Local energies of the spin-½ compass bond-alternating chain with a staggered field along x

Each cell n ∈ ℤ has spins aₙ and bₙ of length ½ (ħ = 1), and

H = Σₙ [aˣₙbˣₙ − bᶻₙaᶻₙ₊₁ + 0.5 aˣₙ − 0.5 bˣₙ].

Bound the ground-state energy per cell, e, by Barta's inequality with Jastrow functions.

Bounds are rounded outwards (lower ones down, upper ones and ⟨H⟩ up), but a fraction's decimal after ≈ is rounded to the nearest. Gaps come from the printed bounds.

Turning every aₙ by π about z leaves no positive off-diagonal element. The ground state is then nonnegative, so for any ψ > 0, e is an average of the local energy Hψ/ψ per cell over configurations, and at least its minimum. A pattern lists the sites in the order a₁, b₁, a₂, … and repeats.

For ψ = 1 the local energy is −1 on ↑↑, −0.5 on ↑↓, −0.75 on ↑↑↑↓ and −5/6 on ↑↑↑↑↑↓, and a search of all patterns finds nothing lower than −1.

For ψ = Πₙ u^(2 bᶻₙaᶻₙ₊₁), lowering aᶻₙ and lowering bᶻₙ multiplies ψ by u^(−2bᶻₙ₋₁ − 2aᶻₙ₊₁); lowering aᶻₙ and raising bᶻₙ, by u^(−2bᶻₙ₋₁ + 2aᶻₙ₊₁); lowering aᶻₙ, by u^(−2bᶻₙ₋₁); lowering bᶻₙ, by u^(−2aᶻₙ₊₁) (with the values before the move).

pattern | local energy | at u = 9/7
↑↑ | −0.25 − 0.25u⁻² − 0.5u⁻¹ | −0.7901
↑↓ | 0.25 − 0.5u − 0.25u² | −0.8061
↑↑↑↓ | −0.25 − 0.25(u⁻¹ + u) | −0.7659
↑↑↑↑↑↓ | −0.25 − (1/12)u⁻² − (1/3)u⁻¹ − (1/6)u | −0.7740
↑↑↑↑↓↓ | −1/12 − (1/6)u⁻¹ − (1/3)u − (1/12)u² | −0.7793

Each piece of the local energy depends on at most four consecutive spins, so a configuration is a path through overlapping words, and the lowest is a cycle. The table shows a few, including the lowest from a search of them all, the pattern ↑↓, so e ≥ −79/98 ≈ −0.8061.

A matrix-product state of bond dimension 4 gives e ≤ −0.781080. Each row below optimizes one factor for every product of z components of its type and of even degree. Distances count places in the order above. The factors printed above were simplified, so a row of the same type can do better. A gap is the distance to −0.781080 as a fraction of |e| ≈ 0.781080.

products | factors | e ≥ | gap | some lowest patterns | ⟨H⟩ in ψ | time
pairs, distance ≤ 1 | 2 | −0.796 | 1.9% | ↑↑, ↓↑, ↑↓↓↑ | −0.78098 | 0.01 s
pairs, distance ≤ 2 | 4 | −0.796 | 1.9% | ↑↑, ↓↑, ↑↑↓↓ | −0.78098 | 0.01 s
pairs, distance ≤ 3 | 6 | −0.796 | 1.9% | ↑↑, ↓↑, ↑↑↓↓ | −0.78098 | 0.01 s
pairs, distance ≤ 4 | 8 | −0.796 | 1.9% | ↑↑, ↓↑, ↑↑↓↓ | −0.78098 | 0.02 s
pairs, distance ≤ 5 | 10 | −0.796 | 1.9% | ↑↑, ↓↑, ↑↑↓↓ | −0.78098 | 0.08 s
pairs, distance ≤ 6 | 12 | −0.796 | 1.9% | ↑↑, ↓↑, ↑↑↓↓ | not computed | 0.4 s
degree ≤ 4, distance ≤ 3 | 8 | −0.7822 | 0.14% | ↑↑, ↑↑↓↑, ↑↓↓↑ | −0.78107 | 0.04 s
degree ≤ 4, distance ≤ 4 | 16 | −0.7822 | 0.14% | ↑↑, ↑↑↓↑, ↑↓↓↑ | −0.78107 | 0.05 s

So local energies and that state give −0.7822 ≤ e ≤ −0.781080. The lower bound comes from the optimized factors of the row “degree ≤ 4, distance ≤ 3”, by a separate certificate that is not printed. For comparison, locally translation-invariant density matrices on seven spins give e ≥ −0.781081 (0.3 s). Altogether, with those density matrices, −0.781081 ≤ e ≤ −0.781080.